CH₃⁸⁺ as a long rectangle, lowest π state: a lower bound from the local energy, built term by term

An electron moves around these fixed nuclei, with positions (x, y, z) in bohr:
  1: charge 6 at (0.03, 0.01, 0)
  2: charge 1 at (0.03, −1.39, 0)
  3: charge 1 at (−2.77, 0.01, 0)
  4: charge 1 at (−2.77, −1.39, 0)
E is the lowest level that is odd in z. In atomic units, without the constant repulsion between the nuclei, H = −∇²/2 + V, where V is the sum over the nuclei of −(charge)/(distance from the nucleus). The lowest such state is χ = z times a positive function, as it has no nodes beyond those that its symmetry forces. Since ∇²χ = 0, ∇²(χf) = χΔf, where Δf = ∇²f + 2∇χ·∇f/χ.
A variational calculation with many Gaussians gives E ≈ −5.832 (computed). The task is to prove a lower bound without a basis set.

Terms that are alike share a coefficient, and are written as sums:
  Σ is over all the nuclei
  Σ_A is over nucleus 1
  Σ_B is over nucleus 2
  Σ_C is over nucleus 3
  Σ_D is over nucleus 4
  Σ_K is over the pair (1, 2), 1.4 apart
  Σ_L is over the pair (3, 4), 1.4 apart
  Σ_M is over the pair (1, 3), 2.8 apart
  Σ_N is over the pair (2, 4), 2.8 apart
  Σ_O is over the pair (1, 4), 3.1 apart
  Σ_P is over the pair (2, 3), 3.1 apart
Inside a sum, a is the electron's distance from the first nucleus and b from the second. So |∇a| = 1 and Δa = 4/a, and c = ∇a·∇b is the cosine of the angle between the directions to the two nuclei. Also r² = x² + y² + z².

The local energy of φ = χ exp(−S) is
  W = Hφ/φ = V + ΔS/2 − |∇S|²/2.
For any state ψ of this symmetry, integration by parts gives ⟨ψ|H − W|ψ⟩ = ∫|∇ψ − ψ∇φ/φ|²/2 ≥ 0, so E ≥ inf W (Barta's inequality). Here S must be finite inside the region. It may have cusps, but no kink across a surface, which would add a delta function to W. W is concave in the coefficients of S, so optimizing them is a convex problem with one constraint for each configuration, and only a few constraints are active. Adding a multiple of f to S changes W at the rate Δf/2 − ∇S·∇f. It can raise the best bound by at most its coefficient times the sum of these rates, weighted by the active constraints' Lagrange multipliers. Limits are for ε → 0⁺. Where W diverges, the constraint is that its leading coefficient is not negative, and the rates are those of that coefficient. The rates use the printed coefficients. Multipliers and optimized values are only computed. The multipliers add up to 1, apart from those where W diverges, and negligible ones are left out. “Proved” means that W ≥ the bound was verified for all configurations by interval arithmetic on boxes, with 1/r as a coordinate far away, and with each pole bounded through its coefficient. Proved bounds are rounded down, and the gaps and their percentages come from the bounds and E as printed.

Start with S = α Σ_A(a) + β Σ_B(a) + γ Σ_C(a) + δ Σ_D(a), a product of orbitals on all the nuclei. W's poles at the nuclei must not be negative, so α ≥ 3, β ≥ 1/2, γ ≥ 1/2 and δ ≥ 1/2. But far away all the ∇a are parallel, so |∇S|² tends to at least 81/4, and the best bound is only −81/8. S needs each cusp only near its own nucleus.

Each new term comes from a scan of simple ones, with additive constants sized from the variational calculation. Every candidate in turn is added, with all the coefficients roughly optimized, and one is picked by how close its bound comes to the computed E, with a penalty for a long formula. The other candidates shown are sampled afterwards, favouring those that gain, but leaving out any that beat it or nearly tie. Pairs of the candidates shown are tried too, though some may be skipped. A pair is kept only if it looks clearly better than those tried that include the term picked and have no tiny coefficient. The search also tries dropping a term that it added earlier, or changing any additive constant in it. These tries are reported only when they are adopted.

Round 1. About 410 candidates are tried for a term ηf, including these:
  f = ln(Σ_A(exp(−2.5a)) + 0.5 Σ_B(exp(−2.5a)) + Σ_C(exp(−2.5a)) + Σ_D(exp(−2.5a))).
  f = Σ_N(ln(1 + ab)), Δf = Σ_N(4a/(b(1 + ab)) + 4b/(a(1 + ab)) + 2c/(1 + ab) − a²/(1 + ab)² − b²/(1 + ab)² − 2abc/(1 + ab)²).
  f = Σ_N(b/(2 + a)), Δf = Σ_N(4/(b(2 + a)) − 4b/(a(2 + a)²) − 2c/(2 + a)² + 2b/(2 + a)³).
  f = ln(5 Σ_A(exp(−1.5a)) + Σ_B(exp(−1.5a)) + Σ_C(exp(−1.5a)) + Σ_D(exp(−1.5a))).
With all the coefficients optimized again:
  f | best η | bound
  ln(Σ_A(exp(−2.5a)) + 0.5 Σ_B(exp(−2.5a)) + Σ_C(exp(−2.5a)) + Σ_D(exp(−2.5a))) | −0.26 | −5.93
  Σ_N(ln(1 + ab)) | 0.57 | −7.95
  Σ_N(b/(2 + a)) | −2.8 | −8.03
  ln(5 Σ_A(exp(−1.5a)) + Σ_B(exp(−1.5a)) + Σ_C(exp(−1.5a)) + Σ_D(exp(−1.5a))) | −0.62 | −5.89
Keep ln(5 Σ_A(exp(−1.5a)) + Σ_B(exp(−1.5a)) + Σ_C(exp(−1.5a)) + Σ_D(exp(−1.5a))), so that S = α Σ_A(a) + β Σ_B(a) + γ Σ_C(a) + δ Σ_D(a) + η ln(5 Σ_A(exp(−1.5a)) + Σ_B(exp(−1.5a)) + Σ_C(exp(−1.5a)) + Σ_D(exp(−1.5a))).
With η = −0.6, δ = 0.07, γ = −0.016, β = 0.05 and α = 2.162, E ≥ −5.89 is proved, which leaves a gap of 0.058 to the computed E.
At the optimum, the active constraints are:
  (1) (−0.57, −0.35, 0.65), 0.96 from nucleus 1: multiplier 0.41
  (2) (0.35, 0.31, 0), 0.44 from nucleus 1: multiplier 0.29
  (3) (0.62, −0.34, 0.01), 0.69 from nucleus 1: multiplier 0.22
  (4) (−0.8, 0.4, 0), 0.92 from nucleus 1: multiplier 0.08

Round 2. About 400 candidates are tried for a term ζf, including these:
  f = Σ_P(ln(a + b)), Δf = Σ_P(4/(a(a + b)) + 4/(b(a + b)) − 2(1 + c)/(a + b)²).
  f = Σ_M(a/(a + b)), Δf = Σ_M(4/(a(a + b)) − 2(3 + c)/(a + b)² − 4a/(b(a + b)²) + 4a(1 + c)/(a + b)³).
  f = x²y²/(0.1 + r²)³, Δf = 2x²/(0.1 + r²)³ + 2y²/(0.1 + r²)³ − 78x²y²/(0.1 + r²)⁴ + 48r²x²y²/(0.1 + r²)⁵.
  f = Σ_O(a/(2 + b)), Δf = Σ_O(4/(a(2 + b)) − 4a/(b(2 + b)²) − 2c/(2 + b)² + 2a/(2 + b)³).
  f = ln(0.1 Σ_A(exp(−1.5a)) + Σ_B(exp(−1.5a)) + Σ_C(exp(−1.5a)) + Σ_D(exp(−1.5a))).
With all the coefficients optimized again:
  f | rates at (1), (2), (3), (4) | weighted sum | best ζ | bound
  Σ_P(ln(a + b)) | 0.57, −0.72, −0.21, 0.44 | 0.014 | no gain (meaning under about 1% of what is left to gain)
  Σ_M(a/(a + b)) | −0.37, 0.30, −0.0050, −0.56 | −0.11 | −0.29 | −5.873
  x²y²/(0.1 + r²)³ | −0.078, −19, −3.3, −1.1 | −6.4 | −0.00036 | −5.887
  Σ_O(a/(2 + b)) | −0.26, 0.26, −0.00043, −0.22 | −0.049 | −0.75 | −5.868
  ln(0.1 Σ_A(exp(−1.5a)) + Σ_B(exp(−1.5a)) + Σ_C(exp(−1.5a)) + Σ_D(exp(−1.5a))) | −0.37, 0.82, −1.3, −0.31 | −0.22 | −0.055 | −5.881
Keep Σ_O(a/(2 + b)), so that S = α Σ_A(a) + β Σ_B(a) + γ Σ_C(a) + δ Σ_D(a) + η ln(5 Σ_A(exp(−1.5a)) + Σ_B(exp(−1.5a)) + Σ_C(exp(−1.5a)) + Σ_D(exp(−1.5a))) + ζ Σ_O(a/(2 + b)).
With ζ = −0.75, η = −0.6, δ = 0.02, γ = 0.016, β = 0.068 and α = 2.29, E ≥ −5.869 is proved, which leaves a gap of 0.037.
At the optimum, the active constraints are:
  (1) (−0.04, −0.36, 0.74), 0.83 from nucleus 1: multiplier 0.69
  (2) (0.03, 0.43, 0), 0.42 from nucleus 1: multiplier 0.29
  (3) (−4.9, −2, 0), 2.2 from nucleus 4: multiplier 0.02

Round 3. About 400 candidates are tried for a term κf, including these:
  f = Σ_M(1/(a² + b²)), Δf = Σ_M(−20/(a² + b²)² + 8a²/(a² + b²)³ + 8b²/(a² + b²)³ + 16abc/(a² + b²)³).
  f = Σ_P(ln(a + b)).
  f = Σ_K(ln(a + b)), Δf = Σ_K(4/(a(a + b)) + 4/(b(a + b)) − 2(1 + c)/(a + b)²).
  f = y/(0.5 + r²)², Δf = 24r²y/(0.5 + r²)⁴ − 28y/(0.5 + r²)³.
With all the coefficients optimized again:
  f | rates at (1), (2), (3) | weighted sum | best κ | bound
  Σ_M(1/(a² + b²)) | 0.042, −0.0044, 0.037 | 0.028 | 0.036 | −5.868
  Σ_P(ln(a + b)) | 0.17, −0.45, −0.69 | −0.027 | −0.038 | −5.868
  Σ_K(ln(a + b)) | −0.091, −0.58, −0.58 | −0.24 | −0.059 | −5.856
  y/(0.5 + r²)² | 0.25, −14, −0.0044 | −3.9 | −0.0075 | −5.857
Keep Σ_K(ln(a + b)), so that S = α Σ_A(a) + β Σ_B(a) + γ Σ_C(a) + δ Σ_D(a) + η ln(5 Σ_A(exp(−1.5a)) + Σ_B(exp(−1.5a)) + Σ_C(exp(−1.5a)) + Σ_D(exp(−1.5a))) + ζ Σ_O(a/(2 + b)) + κ Σ_K(ln(a + b)).
With κ = −0.06, ζ = −0.55, η = −0.63, δ = 0.018, γ = 0.02, β = 0.097 and α = 2.233, E ≥ −5.857 is proved, which leaves a gap of 0.025.
At the optimum, the active constraints are:
  (1) (−0.26, −0.27, 0.8), 0.90 from nucleus 1: multiplier 0.54
  (2) (0.22, 0.41, 0), 0.44 from nucleus 1: multiplier 0.28
  (3) (0.13, −0.46, 0), 0.48 from nucleus 1: multiplier 0.11
  (4) (−5.1, −2, 0), 2.4 from nucleus 4: multiplier 0.04
  (5) (−0.4, 0.8, 0), 0.90 from nucleus 1: multiplier 0.03

Round 4. About 400 candidates are tried for a term νf, including these:
  f = ln(Σ_A(exp(−2.5a)) + 0.5 Σ_B(exp(−2.5a)) + Σ_C(exp(−2.5a)) + Σ_D(exp(−2.5a))).
  f = ln(Σ(exp(−3a))), for which, with m for the sum, ∇m = Σ((−3 exp(−3a))∇a), Δm = Σ((9 − 12/a) exp(−3a)) and Δf = Δm/m − |∇m|²/m².
  f = Σ_C(1/(0.5 + a²)), Δf = Σ_C(8a²/(0.5 + a²)³ − 10/(0.5 + a²)²).
  f = Σ_K((a − b)²/(a + b)²), Δf = Σ_K(8(a − b)/(a(a + b)²) − 8(a − b)/(b(a + b)²) + 4(1 − c)/(a + b)² − 8(a − b)²/(a(a + b)³) − 8(a − b)²/(b(a + b)³) + 12(1 + c)(a − b)²/(a + b)⁴).
With all the coefficients optimized again:
  f | rates at (1), (2), (3), (4), (5) | weighted sum | best ν | bound
  ln(Σ_A(exp(−2.5a)) + 0.5 Σ_B(exp(−2.5a)) + Σ_C(exp(−2.5a)) + Σ_D(exp(−2.5a))) | 2.03, −3.27, −3.10, 6.24, 2.31 | 0.16 | 0.098 | −5.8455
  ln(Σ(exp(−3a))) | 2.6, −3.9, −3.3, 7.5, 2.8 | 0.33 | 0.037 | −5.8479
  Σ_C(1/(0.5 + a²)) | −0.018, 0.099, 0.063, 0.18, −0.077 | 0.030 | 0.065 | −5.8546
  Σ_K((a − b)²/(a + b)²) | 0.55, −0.71, 2.6, 0.0011, 0.24 | 0.39 | 0.0012 | −5.8555
Keep ln(Σ_A(exp(−2.5a)) + 0.5 Σ_B(exp(−2.5a)) + Σ_C(exp(−2.5a)) + Σ_D(exp(−2.5a))), so that S = α Σ_A(a) + β Σ_B(a) + γ Σ_C(a) + δ Σ_D(a) + η ln(5 Σ_A(exp(−1.5a)) + Σ_B(exp(−1.5a)) + Σ_C(exp(−1.5a)) + Σ_D(exp(−1.5a))) + ζ Σ_O(a/(2 + b)) + κ Σ_K(ln(a + b)) + ν ln(Σ_A(exp(−2.5a)) + 0.5 Σ_B(exp(−2.5a)) + Σ_C(exp(−2.5a)) + Σ_D(exp(−2.5a))).
With ν = 0.1, κ = −0.064, ζ = −0.6, η = −0.87, δ = 0.01, γ = 0.024, β = 0.0933 and α = 2.141, E ≥ −5.8463 is proved, which leaves a gap of 0.014.
At the optimum, the active constraints are:
  (1) (−0.16, −0.08, 0.82), 0.85 from nucleus 1: multiplier 0.71
  (2) (0.26, 0.36, 0), 0.42 from nucleus 1: multiplier 0.18
  (3) (0.07, −0.37, 0), 0.38 from nucleus 1: multiplier 0.05
  (4) (−0.1, −0.8, 0), 0.60 from nucleus 2: multiplier 0.04
  (5) (−5.3, −2.2, 0), 2.7 from nucleus 4: multiplier 0.02
  (6) (0.03 + ε, 0.01, 0), on nucleus 1: εW → 2α − 2.91η + 0.39ζ + 1.43κ − 4.92ν − 6 (to three digits), multiplier 0.061

Round 5. About 400 candidates are tried for a term τf, including these:
  f = Σ_N(b/(0.5 + a)), Δf = Σ_N(4/(b(0.5 + a)) − 4b/(a(0.5 + a)²) − 2c/(0.5 + a)² + 2b/(0.5 + a)³).
  f = ln(Σ_A(exp(−4a)) + Σ_B(exp(−4a)) + Σ_C(exp(−4a)) + 0.7 Σ_D(exp(−4a))).
  f = Σ_L(a/(a + b)), Δf = Σ_L(4/(a(a + b)) − 2(3 + c)/(a + b)² − 4a/(b(a + b)²) + 4a(1 + c)/(a + b)³).
  f = Σ_C(1/(0.5 + a²)).
The rates are left out, because not all their weighted sums are reliable.
With all the coefficients optimized again:
  f | best τ | bound
  Σ_N(b/(0.5 + a)) | −0.0064 | −5.8449
  ln(Σ_A(exp(−4a)) + Σ_B(exp(−4a)) + Σ_C(exp(−4a)) + 0.7 Σ_D(exp(−4a))) | −0.0088 | −5.8444
  Σ_L(a/(a + b)) | −0.24 | −5.8450
  Σ_C(1/(0.5 + a²)) | 0.089 | −5.8433
Keep Σ_C(1/(0.5 + a²)), so that S = α Σ_A(a) + β Σ_B(a) + γ Σ_C(a) + δ Σ_D(a) + η ln(5 Σ_A(exp(−1.5a)) + Σ_B(exp(−1.5a)) + Σ_C(exp(−1.5a)) + Σ_D(exp(−1.5a))) + ζ Σ_O(a/(2 + b)) + κ Σ_K(ln(a + b)) + ν ln(Σ_A(exp(−2.5a)) + 0.5 Σ_B(exp(−2.5a)) + Σ_C(exp(−2.5a)) + Σ_D(exp(−2.5a))) + τ Σ_C(1/(0.5 + a²)).
With τ = 0.09, ν = 0.1, κ = −0.066, ζ = −0.57, η = −0.87, δ = 0.007, γ = 0.0343, β = 0.0954 and α = 2.137, E ≥ −5.8438 is proved, which leaves a gap of 0.012.
At the optimum, the active constraints with the largest multipliers, apart from those where W diverges, are:
  (1) (−0.31, −0.05, 0.75), 0.83 from nucleus 1: multiplier 0.61
  (2) (0.55, 0.15, 0), 0.54 from nucleus 1: multiplier 0.27
  (3) (−0.1, −0.8, 0), 0.60 from nucleus 2: multiplier 0.04
  (4) (0.1, −0.4, 0), 0.42 from nucleus 1: multiplier 0.03

Round 6. About 400 candidates are tried for a term ξf, including these:
  f = ln(Σ(1/(0.3 + a)²)), for which, with m for the sum, ∇m = Σ((−2/(0.3 + a)³)∇a), Δm = Σ(6/(0.3 + a)⁴ − 8/(a(0.3 + a)³)) and Δf = Δm/m − |∇m|²/m².
  f = ln(Σ_A(exp(−4a)) + Σ_B(exp(−4a)) + 5 Σ_C(exp(−4a)) + Σ_D(exp(−4a))).
  f = Σ_O(ln(a² + b²)), Δf = Σ_O(20/(a² + b²) − 4a²/(a² + b²)² − 4b²/(a² + b²)² − 8abc/(a² + b²)²).
  f = Σ_N((a − b)⁴), Δf = Σ_N(16(a − b)³/a − 16(a − b)³/b + 24(1 − c)(a − b)²).
  f = Σ_O((a − b)⁴), Δf = Σ_O(16(a − b)³/a − 16(a − b)³/b + 24(1 − c)(a − b)²).
  f = ln(Σ_A(exp(−6a)) + Σ_B(exp(−6a)) + 10 Σ_C(exp(−6a)) + Σ_D(exp(−6a))).
  f = Σ_O(1/(0.1 + ab)), Δf = Σ_O(−4a/(b(0.1 + ab)²) − 4b/(a(0.1 + ab)²) − 2c/(0.1 + ab)² + 2a²/(0.1 + ab)³ + 2b²/(0.1 + ab)³ + 4abc/(0.1 + ab)³).
With all the coefficients optimized again:
  f | best ξ | bound
  ln(Σ(1/(0.3 + a)²)) | no gain
  ln(Σ_A(exp(−4a)) + Σ_B(exp(−4a)) + 5 Σ_C(exp(−4a)) + Σ_D(exp(−4a))) | −0.014 | −5.8414
  Σ_O(ln(a² + b²)) | no gain
  Σ_N((a − b)⁴) | no gain
  Σ_O((a − b)⁴) | −0.000089 | −5.8417
  ln(Σ_A(exp(−6a)) + Σ_B(exp(−6a)) + 10 Σ_C(exp(−6a)) + Σ_D(exp(−6a))) | −0.0024 | −5.8423
  Σ_O(1/(0.1 + ab)) | −0.000037 | −5.8432
Keep ln(Σ_A(exp(−4a)) + Σ_B(exp(−4a)) + 5 Σ_C(exp(−4a)) + Σ_D(exp(−4a))), so that S = α Σ_A(a) + β Σ_B(a) + γ Σ_C(a) + δ Σ_D(a) + η ln(5 Σ_A(exp(−1.5a)) + Σ_B(exp(−1.5a)) + Σ_C(exp(−1.5a)) + Σ_D(exp(−1.5a))) + ζ Σ_O(a/(2 + b)) + κ Σ_K(ln(a + b)) + ν ln(Σ_A(exp(−2.5a)) + 0.5 Σ_B(exp(−2.5a)) + Σ_C(exp(−2.5a)) + Σ_D(exp(−2.5a))) + τ Σ_C(1/(0.5 + a²)) + ξ ln(Σ_A(exp(−4a)) + Σ_B(exp(−4a)) + 5 Σ_C(exp(−4a)) + Σ_D(exp(−4a))).
With ξ = −0.014, τ = 0.09, ν = 0.17, κ = −0.064, ζ = −0.6, η = −0.99, δ = 0.004, γ = 0.0352, β = 0.094 and α = 2.0825, E ≥ −5.8419 is proved, which leaves a gap of 0.0099.

In all, S = 2.0825 Σ_A(a) + 0.094 Σ_B(a) + 0.0352 Σ_C(a) + 0.004 Σ_D(a) − 0.99 ln(5 Σ_A(exp(−1.5a)) + Σ_B(exp(−1.5a)) + Σ_C(exp(−1.5a)) + Σ_D(exp(−1.5a))) − 0.6 Σ_O(a/(2 + b)) − 0.064 Σ_K(ln(a + b)) + 0.17 ln(Σ_A(exp(−2.5a)) + 0.5 Σ_B(exp(−2.5a)) + Σ_C(exp(−2.5a)) + Σ_D(exp(−2.5a))) + 0.09 Σ_C(1/(0.5 + a²)) − 0.014 ln(Σ_A(exp(−4a)) + Σ_B(exp(−4a)) + 5 Σ_C(exp(−4a)) + Σ_D(exp(−4a)))
gives E ≥ −5.8419. The gap is 0.17% of the binding energy, −E.